Bounds on the magnetization of the extended Hubbard model on the chain at n = 1

Spin-½ electrons move on an infinite one-dimensional lattice. The bonds are j–(j+1). Each site has two bonds.

  H = Σ_bonds [−t T_ij + V q_i q_j] + Σ_sites (U/2) q_i²,

with T_ij = Σ_σ (c†_iσ c_jσ + h.c.) and q_i = n_i − 1. Here t = 1, V = 1.5 and U = 4. There is n = 1 electron per site. Let m be twice the total Sᶻ per site, and e(m) the lowest energy per site at that m. How large can m be in a ground state, with and without a field term −b m?

Bounds are rounded outwards (lower ones down, upper ones up), and the lines' intercepts down; a tiny safety margin can shift even round values. Percentages come from the printed numbers, and the percentage of saturation is rounded up.

Lower bounds come from Anderson's argument. In a symmetry-averaged state equivalent terms have equal means, so one cell of H − 2bSᶻ has the same mean as any cluster operator h with the same total coefficient for each type of term. That mean is at least the lowest level of h over all particle numbers. The coefficients are optimized on the sites 0 1 2 3, and then on 0 1 2 3 4 5 6, there with T_ij and S_i·S_j allowed on further pairs (S_i the spin at i), in 3 s a point. Upper bounds are from matrix-product states of bond dimension up to 56. The gap between the two is given relative to the energy 0.7402 that the lowest trial state gains over uncorrelated sites, filled at random so as to minimize just the on-site terms. These have energy 0.

At m = 1/5, with sites numbered from 1 as listed, the coefficients on four sites, at b = 0.68, round to
  h = −0.61(T_12 + T_34)/2 − 0.39 T_23 + 0.01(q_1² + q_4²)/2 + 1.99(q_2² + q_3²)/2 + 0.37(q_1 q_2 + q_3 q_4)/2 + 1.13 q_2 q_3 − 0.45(Sᶻ_1 + Sᶻ_4)/2 − 0.91(Sᶻ_2 + Sᶻ_3)/2.
With 0, 1, 2, … electrons the lowest levels are about 3.50, 0.54, −0.61, −0.924, −0.940, −0.924, −0.61, 0.54, 3.50. The proved minimum gives e ≥ −0.9399 + 0.68 × 0.2 = −0.8039. A separate certificate, not shown, has less rounded coefficients, and its own minimum over all particle numbers gives −0.8030.

At m = 2/3, the coefficients on four sites, at b = 1.14, round to
  h = −0.54(T_12 + T_34)/2 − 0.46 T_23 + 0.04(q_1² + q_4²)/2 + 1.96(q_2² + q_3²)/2 + 0.65(q_1 q_2 + q_3 q_4)/2 + 0.85 q_2 q_3 − 0.62(Sᶻ_1 + Sᶻ_4)/2 − 1.66(Sᶻ_2 + Sᶻ_3)/2.
The levels are about 3.50, 0.44, −0.91, −1.05, −1.140, −1.05, −0.91, 0.44, 3.50. The proved minimum gives e ≥ −1.1404 + 1.14 × 2/3 = −0.3804. A separate certificate with less rounded coefficients gives −0.3803.

The table's other lower bounds, including all those on 7 sites, come from separate certificates that are not shown. Unless stated otherwise, what follows uses the better lower bound in each row. Full polarization is m = 1. Each certificate holds at every m, as a line of slope b below e(m).
m | lower bound, 4 sites | lower bound, 7 sites | upper bound | gap | the better bound's line
0 | −0.9064 | −0.7729 | −0.7402 | 4.4% | −0.7729
1/5 | −0.8030 | −0.7285 | −0.6951 | 4.5% | −0.8371 + 0.543m
1/3 | −0.7063 | −0.6439 | −0.6213 | 3.1% | −0.8773 + 0.7m
1/2 | −0.5703 | −0.5086 | −0.4935 | 2.0% | −0.9781 + 0.939m
3/5 | −0.4563 | −0.4125 | −0.4037 | 1.2% | −0.9981 + 0.976m
2/3 | −0.3803 | −0.3470 | −0.3402 | 0.92% | −1.007 + 0.99m
The fully polarized state is a single product state, with e(1) = 0 exactly.

Without a field, no line may lie above a trial energy at the ground state's m. Here the state with m = 0 reaches −0.7402, so m ≤ (−0.7402 + 0.8371)/0.543 ≤ 0.18. That is 18% of saturation at most. By convexity and spin reversal e(0) is the minimum, so full polarization costs at least 0.0000 + 0.7402 = 0.7402 and at most 0.0000 + 0.7729 = 0.7729 per site. To beat the state with m = 2/3, saturation needs b ≥ (0.0000 + 0.3402)/(1/3) ≥ 1.020.

In a field, m minimizes e − bm. A line a + sm and a trial value Φ of e − bm then require a + (s − b)m ≤ Φ.
  At b = 0.2 the state with m = 0 reaches −0.7402, so m ≤ (−0.7402 + 0.8773)/(0.7 − 0.2) ≤ 0.28.
  At b = 0.4 the state with m = 1/5 reaches −0.7751, so m ≤ (−0.7751 + 0.8773)/(0.7 − 0.4) ≤ 0.35.
  At b = 0.6 the state with m = 1/3 reaches −0.8213, so m ≥ (−0.8213 + 0.7729)/(0 − 0.6) ≥ 0.08 and m ≤ (−0.8213 + 0.9781)/(0.939 − 0.6) ≤ 0.47.
  At b = 0.8 the state with m = 1/2 reaches −0.8935, so m ≥ (−0.8935 + 0.8371)/(0.543 − 0.8) ≥ 0.21 and m ≤ (−0.8935 + 0.9981)/(0.976 − 0.8) ≤ 0.60.

Convexity also brackets the field that holds a given m between chords:
  m = 1/5: b ≥ (−0.7285 + 0.7402)/0.2 ≥ 0.05 and b ≤ (−0.4935 + 0.7285)/0.3 ≤ 0.79
  m = 1/3: b ≥ (−0.6439 + 0.6951)/(2/15) ≥ 0.38 and b ≤ (−0.4037 + 0.6439)/(4/15) ≤ 0.91
  m = 1/2: b ≥ (−0.5086 + 0.6213)/(1/6) ≥ 0.67 and b ≤ (−0.3402 + 0.5086)/(1/6) ≤ 1.02
  m = 3/5: b ≥ (−0.4125 + 0.4935)/0.1 ≥ 0.81 and b ≤ (0.0000 + 0.4125)/0.4 ≤ 1.04
  m = 2/3: b ≥ (−0.3470 + 0.4935)/(1/6) ≥ 0.87 and b ≤ (0.0000 + 0.3470)/(1/3) ≤ 1.05